Three lower bounds compared for a Hulthén potential with exponential terms

(a) A particle in three dimensions has H = −∇² + V with V = −6/(e^r − 1) + 4e^(−2r) (ħ²/2m = 1). E₀ is its lowest energy. Bound E₀ by a solvable potential, by a factorization and by Temple's inequality.
(b) As in (a), with V = −16/(e^r − 1) + 4e^(−2r).

Bounds are rounded outwards (lower ones down, upper ones up), and energy variances are rounded up. Gaps, percentages and ratios of misses come from the rounded numbers as printed.

(a) The ground state has no node, so work among s states. On u = rψ, with u(0) = 0, H acts as −u″ + Vu. Put z = 1 − e^(−r) ∈ (0, 1), so that z′ = 1 − z and V = −6/z + 10 − 8z + 4z².

The Hulthén potential V₀ = −6/z has levels eₙ = −(6 + (n + 1)²)²/(2n + 2)² while (n + 1)² < 6, and a continuum from −6. Since
  V − V₀ − 6 = 4 − 8z + 4z² = 4(1 − z)² ≥ 0
min–max gives E₀ ≥ −49/4 + 6 = −25/4.

For real W(r), integrating ‖u′ + Wu‖² by parts gives H = A†A + U, with A = d/dr + W and U = V + W′ − W² (it is enough to treat u that vanish near r = 0). As A†A ≥ 0, E₀ ≥ inf U, and a number lies under U if the difference can be written with no negative term. With W = a/z + b, U = −(a² + a)/z² + (−2ab + a − 6)/z + 10 − b² − 8z + 4z², and inf U is largest near a = −0.943 and b = 3.19. For W = 19/6 − 11/(12z),
  W′ = 11/(12z²) − 11/(12z) and W² = 121/(144z²) − 209/(36z) + 361/36
  U = 11/(144z²) − 10/(9z) − 1/36 − 8z + 4z²
  z²(U + 21/4) = 11/144 − 10z/9 + 47z²/9 − 8z³ + 4z⁴ = 4(z² − z + 1/8)² + (2/9)(z − 1/4)² ≥ 0
so E₀ ≥ −21/4 = −5.25.

Let E₁ be the bottom of the rest of the spectrum in this sector. With the same comparison to V₀ = −6/z, min–max gives E₁ ≥ −25/4 + 6 = −1/4. If E₁ ≥ ρ, then (H − E₀)(H − ρ) ≥ 0, so a state of mean energy η < ρ and variance σ² gives Temple's bounds η − σ²/(ρ − η) ≤ E₀ ≤ η.

For u = (1 − 2z/5)φ with φ = z e^(−2r), (H + 5)u = (−1/(5z) + 14/5 − 38z/5 + 36z²/5 − 8z³/5)φ. Averaging over the normalized φ², ⟨zⁿ⁺¹⟩/⟨zⁿ⟩ = (n + 3)/(n + 7), so ⟨1/z²⟩ = 15, ⟨1/z⟩ = 3, ⟨z⟩ = 3/7, ⟨z²⟩ = 3/14, ⟨z³⟩ = 5/42, ⟨z⁴⟩ = 1/14, ⟨z⁵⟩ = 1/22 and ⟨z⁶⟩ = 1/33. Then
  ‖u‖² = ⟨1 − 4z/5 + 4z²/25⟩ = 1 − 12/35 + 6/175 = 121/175
  (u, (H + 5)u) = ⟨−1/(5z) + 72/25 − 218z/25 + 256z²/25 − 112z³/25 + 16z⁴/25⟩ = −3/5 + 72/25 − 654/175 + 384/175 − 8/15 + 8/175 = 131/525
  ‖(H + 5)u‖² = ⟨1/(25z²) − 28/(25z) + 272/25 − 1136z/25 + 2468z²/25 − 592z³/5 + 1904z⁴/25 − 576z⁵/25 + 64z⁶/25⟩ = 3/5 − 84/25 + 272/25 − 3408/175 + 3702/175 − 296/21 + 136/25 − 288/275 + 64/825 = 337/1925
so η = −5 + (131/525)/(121/175) = −1684/363 and σ² = (337/1925)/(121/175) − (131/363)² < 0.123. Thus E₀ ≥ −1684/363 − 0.123/(−1/4 + 1684/363) > −4.6672.

So −4.6672 ≤ E₀ ≤ −4.6391, a gap of 0.61% of the binding energy. Numerically (uncertified) E₀ ≈ −4.64007. On the same scale the lower bounds −6.2500, −5.2500 and −4.6672 miss it by 35%, 13% and 0.58%, and the upper by 0.021%. Here Temple's inequality comes 0.60993/0.02713 ≈ 22 times closer than the factorization.

(b) Put z = 1 − e^(−r) ∈ (0, 1), so that z′ = 1 − z and V = −16/z + 20 − 8z + 4z².

The Hulthén potential V₀ = −16/z has levels eₙ = −(16 + (n + 1)²)²/(2n + 2)² while (n + 1)² < 16, and a continuum from −16. Since
  V − V₀ − 16 = 4 − 8z + 4z² = 4(1 − z)² ≥ 0
min–max gives E₀ ≥ −289/4 + 16 = −225/4.

With W = a/z + b, U = −(a² + a)/z² + (−2ab + a − 16)/z + 20 − b² − 8z + 4z², and inf U is largest near a = −0.988 and b = 8.38. For W = 419/50 − 49/(50z),
  W′ = 49/(50z²) − 49/(50z) and W² = 2401/(2500z²) − 20531/(1250z) + 175561/2500
  U = 49/(2500z²) − 347/(625z) − 125561/2500 − 8z + 4z²
  z²(U + 55) = 49/2500 − 347z/625 + 11939z²/2500 − 8z³ + 4z⁴ = 4(z² − z + 1/16)² + (689/2500)(z − 69/689)² + 267/220480 ≥ 0
so E₀ ≥ −55.

The Hulthén potential V₀ = −17/z has levels eₙ = −(17 + (n + 1)²)²/(2n + 2)² while (n + 1)² < 17, and a continuum from −17. Since
  z(V − V₀ − 17) = 1 + 3z − 8z² + 4z³ = (1 − z)[4z(1 − z) + 1] ≥ 0
min–max gives E₁ ≥ −441/16 + 17 = −169/16 > −12.

For u = (1 − z/2)φ with φ = z e^(−7r), (H + 53)u = (−4z + 8z² − 2z³)φ. Averaging over the normalized φ², ⟨zⁿ⁺¹⟩/⟨zⁿ⟩ = (n + 3)/(n + 17), so ⟨z⟩ = 3/17, ⟨z²⟩ = 2/51, ⟨z³⟩ = 10/969, ⟨z⁴⟩ = 1/323, ⟨z⁵⟩ = 1/969 and ⟨z⁶⟩ = 4/10659. Then
  ‖u‖² = ⟨1 − z + z²/4⟩ = 1 − 3/17 + 1/102 = 5/6
  (u, (H + 53)u) = ⟨−4z + 10z² − 6z³ + z⁴⟩ = −12/17 + 20/51 − 20/323 + 1/323 = −19/51
  ‖(H + 53)u‖² = ⟨16z² − 64z³ + 80z⁴ − 32z⁵ + 4z⁶⟩ = 32/51 − 640/969 + 80/323 − 32/969 + 16/10659 = 1952/10659
so η = −53 + (−19/51)/(5/6) = −4543/85 and σ² = (1952/10659)/(5/6) − (38/85)² < 0.0199. Thus E₀ ≥ −4543/85 − 0.0199/(−12 + 4543/85) > −53.44754.

So −53.44754 ≤ E₀ ≤ −53.44705, a gap of 0.00092% of the binding energy. Numerically (uncertified) E₀ ≈ −53.447234. On the same scale the lower bounds −56.25000, −55.00000 and −53.44754 miss it by 5.2%, 2.9% and 0.00057%, and the upper by 0.00034%. Here Temple's inequality comes 1.552766/0.000306 ≈ 5074 times closer than the factorization.